Order of two Bloch levels at k = (1, 0, 0) in a body-centred tetragonal lattice with space group I4₁/a

A particle in the infinite continuum has H = −∇² + V, with

V = −0.5 C₁ + 0.2 C₂ − 0.2 C₃
C₁ = cos x cos z + sin y sin z
C₂ = cos 2x − cos 2y
C₃ = sin(2x + y) sin z − cos(x − 2y) cos z

The coordinates are the phases bᵢ·r of the conventional cell's reciprocal basis, so ∇² = ∂x² + ∂y² + 1.5∂z², with energies in units of ħ²b₁²/2m. Reciprocal vectors G = (h, j, l) have integer entries with h + j + l even, and |G|² = h² + j² + 1.5l².

At Bloch vector k = (1, 0, 0), sector A is odd under (x, y, z) → (−y + 3π/2, x + π/2, z + π/2). Sector B is odd under (−y + π/2, x + π/2, −z + π/2). Bound their lowest levels, E_A and E_B, and Δ = E_B − E_A.

Bounds are rounded outwards (lower ones down, upper ones up), and each term in a sum's upper bound is rounded up. Percentages, and bounds on Δ for this V, come from the printed numbers.

Term by term V ≥ −(0.5×2 + 0.2×2 + 0.2×2) = −1.8, and subdividing the cell proves V ≥ v = −0.59.

Sector A has symmetrized waves of kinetic energy 1, 3.5, 3.5, …, of which ten are needed.

function | kinetic energy t | mean square
f₁ = sin x + cos y | 1 | 1
f₂ = cos(x + y) cos z + cos(x − y) sin z | 3.5 | 1/2
f₃ = cos(x + y) sin z − cos(x − y) cos z | 3.5 | 1/2
f₄ = cos(2x + y) − sin(x − 2y) | 5 | 1
f₅ = cos(2x − y) − sin(x + 2y) | 5 | 1
f₆ = sin 2x sin z − sin 2y cos z | 5.5 | 1/2
f₇ = sin 2x cos z + sin 2y sin z | 5.5 | 1/2
f₈ = sin 3x − cos 3y | 9 | 1
f₉ = sin(2x + 2y) sin z − sin(2x − 2y) cos z | 9.5 | 1/2
f₁₀ = cos(3x + y) sin z + cos(x − 3y) cos z | 11.5 | 1/2

C₁f₁ = (1/2) f₂ − (1/2) f₃ + (1/2) f₇
C₂f₁ = −(1/2) f₁ + (1/2) f₄ + (1/2) f₅ + (1/2) f₈
C₃f₁ = (1/2) f₃ + (1/2) f₆ + (1/2) f₉ − (1/2) f₁₀
Vf₁ = −0.1 f₁ − 0.25 f₂ + 0.15 f₃ + 0.1 f₄ + 0.1 f₅ − 0.1 f₆ − 0.25 f₇ + 0.1 f₈ − 0.1 f₉ + 0.1 f₁₀

So f₁ has energy θ = 1 − 0.1 = 0.9, and squared couplings (after normalization) w₂ = 0.25²/2 = 0.03125, w₃ = 0.15²/2 = 0.01125, w₄ = 0.1² = 0.01, w₅ = 0.1² = 0.01, w₆ = 0.1²/2 = 0.005, w₇ = 0.25²/2 = 0.03125, w₈ = 0.1² = 0.01, w₉ = 0.1²/2 = 0.005 and w₁₀ = 0.1²/2 = 0.005. Orthogonal to f₁, H ≥ t + v ≥ 3.5 − 0.59 = 2.91. By the Schur complement, any E below 2.91 with Σ w/(t + v − E) ≤ θ − E is a lower bound. At E = 0.861 the sum is 0.0425/2.049 + 0.02/3.549 + 0.03625/4.049 + 0.01/7.549 + 0.005/8.049 + 0.005/10.049 ≤ 0.0208 + 0.0057 + 0.0090 + 0.0014 + 0.0007 + 0.0005 = 0.0381, and θ − E = 0.039, so E_A ≥ 0.861. Temple's inequality, with variance Σw = 0.11875 and the second level at least 2.91, gives 0.9 − 0.11875/2.01 ≥ 0.840. V averages 0 in f₂, so f₁ + u f₂ has energy (0.9 − 0.25 u + 1.75 u²)/(1 + 0.5 u²), and u = 0.096 gives E_A ≤ 0.889.

Sector B starts at t = 1, 1.5, 3.5, …, of which eleven are needed.

function | t | mean square
g₁ = cos x − sin y | 1 | 1
g₂ = cos z − sin z | 1.5 | 1
g₃ = sin(x + y) sin z + sin(x − y) cos z | 3.5 | 1/2
g₄ = sin(x + y) cos z + sin(x − y) sin z | 3.5 | 1/2
g₅ = sin(2x + y) + cos(x − 2y) | 5 | 1
g₆ = sin(2x − y) − cos(x + 2y) | 5 | 1
g₇ = cos 2x cos z + cos 2y sin z | 5.5 | 1/2
g₈ = cos 2x sin z + cos 2y cos z | 5.5 | 1/2
g₉ = cos 3x + sin 3y | 9 | 1
g₁₀ = cos(2x + 2y) sin z − cos(2x − 2y) cos z | 9.5 | 1/2
g₁₁ = sin(3x + y) sin z − sin(x − 3y) cos z | 11.5 | 1/2

C₁g₁ = (1/2) g₂ + (1/2) g₃ − (1/2) g₄ + (1/2) g₇
C₂g₁ = (1/2) g₁ − (1/2) g₅ + (1/2) g₆ + (1/2) g₉
C₃g₁ = (1/2) g₃ − (1/2) g₈ + (1/2) g₁₀ + (1/2) g₁₁
Vg₁ = 0.1 g₁ − 0.25 g₂ − 0.35 g₃ + 0.25 g₄ − 0.1 g₅ + 0.1 g₆ − 0.25 g₇ + 0.1 g₈ + 0.1 g₉ − 0.1 g₁₀ − 0.1 g₁₁

Here θ = 1 + 0.1 = 1.1, and w₂ = 0.25² = 0.0625, w₃ = 0.35²/2 = 0.06125, w₄ = 0.25²/2 = 0.03125, w₅ = 0.1² = 0.01, w₆ = 0.1² = 0.01, w₇ = 0.25²/2 = 0.03125, w₈ = 0.1²/2 = 0.005, w₉ = 0.1² = 0.01, w₁₀ = 0.1²/2 = 0.005 and w₁₁ = 0.1²/2 = 0.005. E must stay below 1.5 − 0.59 = 0.91. At E = 0.71 the sum is 0.0625/0.2 + 0.0925/2.2 + 0.02/3.7 + 0.03625/4.2 + 0.01/7.7 + 0.005/8.2 + 0.005/10.2 ≤ 0.313 + 0.043 + 0.006 + 0.009 + 0.002 + 0.001 + 0.001 = 0.375, and θ − E = 0.39, so E_B ≥ 0.71. Temple fails, as 0.91 ≤ θ. V averages 0 in g₂, so g₁ + u g₂ has energy (1.1 − 0.5 u + 1.5 u²)/(1 + u²), and u = 0.48 gives E_B ≤ 0.98.

So far −0.179 ≤ Δ ≤ 0.119, which leaves the order open. Now let P project on a sector's n functions of least kinetic energy, listed above or not. Ritz's upper bound ignores the rest. Schur's lower bound keeps the couplings to them, but lowers V to −0.59 among them. Aronszajn's lowers W = V + 0.59 ≥ 0 to WP(PWP)⁻¹PW, and also bounds the second level, which Temple's inequality needs.

sector | n | Ritz (upper) | Schur | Aronszajn | Temple | (upper − best lower)/splitting | time
A | 1 | 0.900 | 0.862 | 0.864 | 0.840 | 48% | 25 ms
A | 3 | 0.884 | 0.867 | 0.868 | 0.855 | 21% | 16 ms
A | 7 | 0.8719 | 0.8697 | 0.8697 | 0.8651 | 2.9% | 17 ms
A | 16 | 0.87034 | 0.86987 | 0.86988 | 0.86854 | 0.62% | 23 ms
A | 36 | 0.8699033 | 0.8699021 | 0.8699021 | 0.8698947 | 0.0016% | 52 ms
B | 1 | 1.10 | 0.71 | 0.78 | −0.57 | 429% | 14 ms
B | 4 | 0.9522 | 0.9433 | 0.9435 | 0.8789 | 12% | 15 ms
B | 10 | 0.9464 | 0.9443 | 0.9443 | 0.9205 | 2.8% | 17 ms
B | 23 | 0.9445000 | 0.9444925 | 0.9444926 | 0.9443138 | 0.0099% | 24 ms
B | 54 | 0.94449299 | 0.94449286 | 0.94449286 | 0.94448821 | 0.00017% | 44 ms

Hence 0.07458956 ≤ Δ ≤ 0.07459089, and A is lower. Among all the levels at this k (uncertified), E_A is shared by bands 1 and 2 and E_B is shared by bands 3 and 4.

First-order perturbation theory gives Δ = 0.2. Second order gives 0.9 − 0.0425/2.5 − 0.02/4 − 0.03625/4.5 − 0.01/8 − 0.005/8.5 − 0.005/10.5 ≈ 0.86763 for A, which is provably too low, by about 3.0% of |Δ|. For B it gives 1.1 − 0.0625/0.5 − 0.0925/2.5 − 0.02/4 − 0.03625/4.5 − 0.01/8 − 0.005/8.5 − 0.005/10.5 ≈ 0.92263, which is provably too low, by about 29% of |Δ|.

By Hellmann–Feynman, ⟨C⟩ is a level's slope in that term's amplitude. The means in the converged states are uncertified, and the last column is proved.

term | mean in f₁ | in state A | in g₁ | in state B | Δ without the term
C₁ | 0 | 0.10 | 0 | 0.48 | [0.199, 0.200]
C₂ | −1/2 | −0.55 | 1/2 | 0.40 | [−0.119, −0.118]
C₃ | 0 | −0.01 | 0 | 0.06 | [0.0875, 0.0876]

Removing C₂ reverses the order.